Exactly solvable pieces for the spin-1 Heisenberg model on the triangle-decorated square-octagon lattice, J = (1, 1, 1, 1)

Spins 1 sit on the infinite square-octagon lattice with an extra site joined to both ends of every bond. Its 2D cell has ten sites (A1 to A4, B1 to B4, C1, C2), and A4(0,−1) is A4 shifted by (0,−1) cells. Each cell's 18 bonds form four symmetry classes:
class 1, J₁ = 1: A1–A2, A1–A3, A2–A4, A3–A4 (original bonds, making squares)
class 2, J₂ = 1: A1–B1, A1–B4, A2–B1, A2–B3, A3–B2, A3–B4, A4–B2, A4–B3 (making octagons)
class 3, J₃ = 1: A1–A4(0,−1), A2–A3(−1,0) (original bonds, making dimers)
class 4, J₄ = 1: A1–C1, A2–C2, A3–C2(1,0), A4–C1(0,1) (making three-site paths)
H = Σ J Sᵢ·Sⱼ counts each bond once, with ħ = 1. Bound the ground-state energy per site, e.

Decimal bounds are rounded outwards (lower ones down, upper ones up). Gaps and percentages come from the printed numbers.

Let cₖ be the mean of ⟨S·S⟩ over class k. The classes have 2/5, 4/5, 1/5 and 2/5 bonds per site, so e = (2/5)c₁ + (4/5)c₂ + (1/5)c₃ + (2/5)c₄. An operator inequality on a small piece, averaged over its symmetry copies, constrains c₁, c₂, c₃ and c₄ in any state. Minimizing e under such constraints gives a lower bound. A piece's sites are numbered as listed, and a sum of spins shares its letter with its quantum number.

Single bonds allow −2 ≤ c₁, c₂, c₃, c₄ ≤ 1, so e ≥ −18/5, with the optimum c = (−2, −2, −2, −2).

Stars.
(a) On the four-arm star {A1, B1, B4, C1, A4(0,−1)}, K = S₂+S₃+S₄+S₅ and T = S₁+K give S₁·K = (1/2)T(T+1) − (1/2)K(K+1) − 1, with minimum −5 at (K, T) = (4, 3) (next −4 at (3, 2), then −3 at (2, 1)). Its bonds 1–2, 1–3 (class 2), 1–5 (class 3) and 1–4 (class 4) give 2c₂ + c₃ + c₄ ≥ −5, which the last optimum's −8 violates.
(b) On the five-arm star {A1, A2, A3, B1, B4, C1}, K = S₂+…+S₆ and T = S₁+K give S₁·K = (1/2)T(T+1) − (1/2)K(K+1) − 1, with minimum −6 at (K, T) = (5, 4) (next −5 at (4, 3), then −4 at (3, 2)). Its bonds 1–2, 1–3 (class 1), 1–4, 1–5 (class 2) and 1–6 (class 4) give 2c₁ + 2c₂ + c₄ ≥ −6, which the last optimum's −10 violates.
By (a) and (b), e = (1/5)(2c₂ + c₃ + c₄) + (1/5)(2c₁ + 2c₂ + c₄) ≥ −1 − 6/5 = −11/5, now at c = (−1, −5/4, −1, −3/2).

Simplices.
(c) On the triangle {A1, C1, A4(0,−1)}, T = S₁+S₂+S₃ gives S₁·S₂ + S₁·S₃ + S₂·S₃ = (1/2)T(T+1) − 3, with minimum −3 at T = 0 (next −2 at 1, then 0 at 2). Its bonds 1–3 (class 3) and 1–2, 2–3 (class 4) give c₃ + 2c₄ ≥ −3, which the last optimum's −4 violates.
(d) The triangle {A1, A2, B1} has the levels of (c). Its bonds 1–2 (class 1) and 1–3, 2–3 (class 2) give c₁ + 2c₂ ≥ −3, which the last optimum's −7/2 violates.
By (c) and (d), e = (1/5)(c₃ + 2c₄) + (2/5)(c₁ + 2c₂) ≥ −3/5 − 6/5 = −9/5, now at c = (−5/4, −7/8, 0, −3/2).

Complete multipartite pieces gain nothing, as c = (−5/4, −7/8, 0, −3/2) still satisfies the one inequality kept for these pieces: 4c₁ ≥ −6, from equal weights on the square {A1, A4, A2, A3} (opposite corners first).

Pieces with weighted inner bonds.
(e) On the three-triangle windmill {A1, A2, B1, A3, B4, C1, A4(0,−1)}, K = S₂+S₃, L = S₄+S₅, M = S₆+S₇, N = K+L+M and T = S₁+N give S₁·N + S₆·S₇ + S₄·S₅ + S₂·S₃ = (1/2)T(T+1) − (1/2)N(N+1) + (1/2)M(M+1) + (1/2)L(L+1) + (1/2)K(K+1) − 7, with minimum −7 at (K, L, M, N, T) = (0, 0, 1, 1, 0), (0, 1, 1, 2, 1) and (1, 1, 1, 3, 2) (next −6), up to swapping like groups of sites. Its bonds 1–2, 1–4 (class 1), 1–3, 1–5, 2–3, 4–5 (class 2), 1–7 (class 3) and 1–6, 6–7 (class 4) give 2c₁ + 4c₂ + c₃ + 2c₄ ≥ −7, which the last optimum's −9 violates.
By (e), e = (1/5)(2c₁ + 4c₂ + c₃ + 2c₄) ≥ −7/5, now at c = (−1/2, −1, 0, −1).

Trial states give upper bounds.
Point the spins in a plane, with A1 at 0°, A2 at 120°, A3 at 120°, A4 at 240°, B1 at 240°, B2 at 0°, B3 at 0°, B4 at 240°, C1 at 120°, C2 at 0°, and turn them by 240° and 0° per cell along the two axes. Then c₁ = cos 120°, c₂ = cos 120°, c₃ = cos 120° and c₄ = cos 120°, so e ≤ −9/10 = −0.9.
Put B1, B2, B3, B4, C1 and C2 down and A1, A2, A3 and A4 up in every cell. Then 0 of 4, 8 of 8, 0 of 2 and 4 of 4 bonds are antiparallel, so c = (1, −1, 1, −1) and e ≤ −3/5 = −0.6.
On each antiparallel bond, with i up and j down, now apply exp(−2iθ SˣᵢSʸⱼ), and write s = sin θ, u = cos θ. These gates commute, and a partner of spin S shortens a site's mean spin by u^(2S). Summing 2S over a site's partners gives m = 6 (A1, A2, A3, A4) and 4 (B1, B2, B3, B4, C1, C2). With g = uᵐ⁻¹, a gated bond's ⟨S·S⟩ is multiplied by gᵢgⱼ + s(gᵢ + gⱼ), and any other's by u^(2S) for each partner that its ends don't share:
  c₁ = u⁸
  c₂ = −u⁸ − su³ − su⁵
  c₃ = u⁸
  c₄ = −u⁸ − su³ − su⁵
At s = 0.31, c ≈ (0.66755, −1.17475, 0.66755, −1.17475) and e ≤ −1.0091.
Or isolate the two-arm stars {A1, B1, C1} and {A2, B3, C2} and the bonds {A3, B4} and {A4, B2}, repeated in every cell. Rotation-averaged ground states make all other bonds vanish. On {A1, B1, C1}, K = S₂+S₃ and T = S₁+K give S₁·K = (1/2)T(T+1) − (1/2)K(K+1) − 1, with minimum −3 at (K, T) = (2, 1). So e ≤ (−2 × 3 − 2 × 2)/10 = −1.

Each row keeps the pieces above it, except in the last column. Gaps run from the exact fractions above to the −1.0091 of the gated state, relative to its magnitude.
pieces added | inequalities kept for these pieces (the strongest for each left side) | e ≥ | gap | e ≥ from these and single bonds
single bonds | 8 | −3.6000 | 257% | −3.6000
stars | 29 | −2.2000 | 118% | −2.2000
simplices | 2 | −1.8000 | 78% | −1.8000
complete multipartite pieces | 1 | −1.8000 | 78% | −3.4000
pieces with weighted inner bonds | 93 | −1.4000 | 39% | −1.4000
The last column also rests on:
  for complete multipartite pieces, e = (4/5)c₂ + (1/5)c₃ + (2/5)c₄ + (1/10)(4c₁) ≥ −8/5 − 2/5 − 4/5 − 3/5 = −17/5
Of the inequalities kept in all rows together, 119 aren't printed above, as no bound in the table needs them.

So −1.4000 ≤ e ≤ −1.0091. With e ≤ −1.0091, single bonds and the lettered inequalities force c₂ ≤ 0.489.

Varying J₃ alone also uses:
  2c₃ + 2c₄ ≥ −4, from weights 2 (2–3) and 1 (1–2, 1–3) on the triangle {C1, A1, A4(0,−1)}
  c₃ + 4c₄ ≥ −5, from weights 2 (1–2, 1–3) and 1 (2–3) on the triangle {C1, A1, A4(0,−1)}
  2c₁ + 4c₂ + c₄ ≥ −6, from weights 1 (1–2, 1–3, 1–4, 1–5, 1–6, 3–4, 5–6) on the 6-site piece {A1, C1, A2, B1, A3, B4}
  2c₁ + 4c₂ + c₃ ≥ −6, from weights 1 (1–2, 1–3, 1–4, 1–5, 1–6, 3–4, 5–6) on the 6-site piece {A1, A4(0,−1), A2, B1, A3, B4}
  4c₁ + 8c₂ + 2c₃ + 3c₄ ≥ −13, from weights 2 (1–2, 1–3, 1–4, 1–5, 1–6, 1–7, 4–5, 6–7) and 1 (2–3) on the three-triangle windmill {A1, C1, A4(0,−1), A2, B1, A3, B4}
The bound is then a broken line:
J₃ | optimal c | e ≥
0 to 1/4 | (−1/4, −1, 1, −3/2) | −3/2 + (1/5)J₃
1/4 to 1 | (−1/3, −1, 1/3, −4/3) | −22/15 + (1/15)J₃
1 to 3/2 | (0, −1, −1, −1) | −6/5 − (1/5)J₃
3/2 to 2 | (−1/6, −1, −5/3, −1/3) | −1 − (1/3)J₃